Barta's bound for the XXZ model on a tube of 3 stacked hexagons

For 18 spins 1/2, H = Σ (SᵢˣSⱼˣ + SᵢʸSⱼʸ + 2 SᵢᶻSⱼᶻ) over 30 bonds: the path 1–2–…–6, the path 7–8–…–12, the path 13–14–…–18, 1–6, 1–7, 2–8, 3–9, 4–10, 5–11, 6–12, 7–12, 7–13, 8–14, 9–15, 10–16, 11–17, 12–18, 13–18. Bound the lowest energy E with total Sᶻ = 0, and the step from E to the lowest energy with Sᶻ = 1.

Bounds are rounded outwards (lower ones down, upper ones up) unless marked “about”, and the stars' minima are rounded down. Errors and the step's range come from the printed bounds.

Rotating the sublattice {1,3,5,8,10,12,13,15,17} by π about z (Marshall) makes every exchange element −1/2, so E ≥ min Hψ/ψ for any ψ > 0 on the 48,620 configurations with 9 spins down. If a counts antiparallel bonds, ψ = 1 has Hψ/ψ = 15 − 1.5a. As a is at most 30 and averages 30×2×9×9/(18×17) = 270/17, −30 ≤ E ≤ −8.823.

Take ψ = tᵃ with t = 1.45. Exchanging an antiparallel bond's spins adds −½t^(the change in a) to the diagonal energy. The worst configuration at 11 of the 21 values of a:
a | configurations | down spins of the worst | Hψ/ψ
30 | 2 | {1,3,5,8,10,12,13,15,17} | −15 − ½(12t⁻⁴ + 12t⁻⁵ + 6t⁻⁶) ≥ −17.617
25 | 24 | {1,3,5,8,10,11,12,13,15} | −10 − ½(t⁵ + 2t⁻¹ + 4t⁻² + 2t⁻³ + 8t⁻⁴ + 6t⁻⁵ + 2t⁻⁶) ≥ −16.655
23 | 216 | {1,3,4,8,10,11,12,13,15} | −8 − ½(t³ + t² + 2t + 2t⁻¹ + 5t⁻² + t⁻³ + 4t⁻⁴ + 5t⁻⁵ + 2t⁻⁶) ≥ −15.019
21 | 960 | {1,2,5,8,10,11,12,13,15} | −6 − ½(t⁵ + t⁴ + 1 + 3t⁻¹ + 6t⁻² + 4t⁻³ + 4t⁻⁴ + t⁻⁵) ≥ −15.563
19 | 3384 | {1,3,5,7,10,11,12,13,15} | −4 − ½(t⁶ + t⁵ + t + 3 + 2t⁻¹ + 7t⁻² + 3t⁻³ + t⁻⁴) ≥ −17.037
17 | 6936 | {1,3,4,7,10,11,12,13,15} | −2 − ½(t⁶ + t³ + t² + 4t + 6 + t⁻¹ + 2t⁻² + t⁻³) ≥ −16.108
15 | 7112 | {3,5,7…13} | −½(3t⁵ + t³ + 4t + 4 + t⁻¹ + 2t⁻²) ≥ −16.860
13 | 4272 | {1,2,4,7,8,9,10,13,16} | 2 − ½(2t⁶ + t⁴ + t³ + 3t² + t + 3 + t⁻¹ + t⁻²) ≥ −16.991
11 | 1008 | {1,2,3,7…12} | 4 − ½(3t⁵ + 4t³ + 2t² + 2t) ≥ −15.265
9 | 288 | {1,2,3,4,7,8,9,10,13} | 6 − ½(t⁶ + t⁵ + 3t⁴ + 2t³ + t² + 1) ≥ −13.083
6 | 6 | {1,2,3,7,8,9,13,14,15} | 9 − ½(2t⁶ + 4t⁴) ≥ −9.136
The other values of a give at least −17.576, so E ≥ −17.617.

For comparison, a star of d bonds with Sᶻ = m has its lowest level at −Δ/4 − ½√((d+1)²/4 + (Δ² − 1)m²) if |m| ≤ (d − 1)/2, where Δ = 2 is the zz coupling. Its polarized states, at Δd/4, lie higher. H is the sum of the stars of 3 and 4 bonds around {1,3,5,8,10,12,13,15,17}, with the minima −0.5 − ½√(2² + 3×1²) and −0.5 − ½√(2.5² + 3×1.5²), so E ≥ −6×1.823 − 3×2.303 = −17.847.

The eigenvector certifies −16.60390 ≤ E ≤ −16.60389. Barta's and Rayleigh's bounds, each optimized, with parameters counted after symmetry and errors relative to that upper end:
  tᵃ (1 parameter): −17.609 (6.1%) and −16.129 (2.9%)
  a factor per bond (3 parameters, 0.1 s): −17.474 (5.2%) and −16.183 (2.5%)
  + pairs at distance 2 (7 parameters, 0.2 s): −17.013 (2.5%) and −16.230 (2.3%)
  + all pairs (12 parameters, 0.3 s): −16.836 (1.4%) and −16.362 (1.5%)
Rayleigh's best t is about 1.785, and at its unrounded value Barta's bound is about −45.9.

With 8 spins down, such functions give [−15.057, −14.063]. So by them alone the step lies between −15.057 + 16.362 = 1.305 and −14.063 + 16.836 = 2.773. That sector's eigenvector certifies [−14.23371, −14.23370], and the two eigenvectors narrow the difference to [2.37018, 2.3702].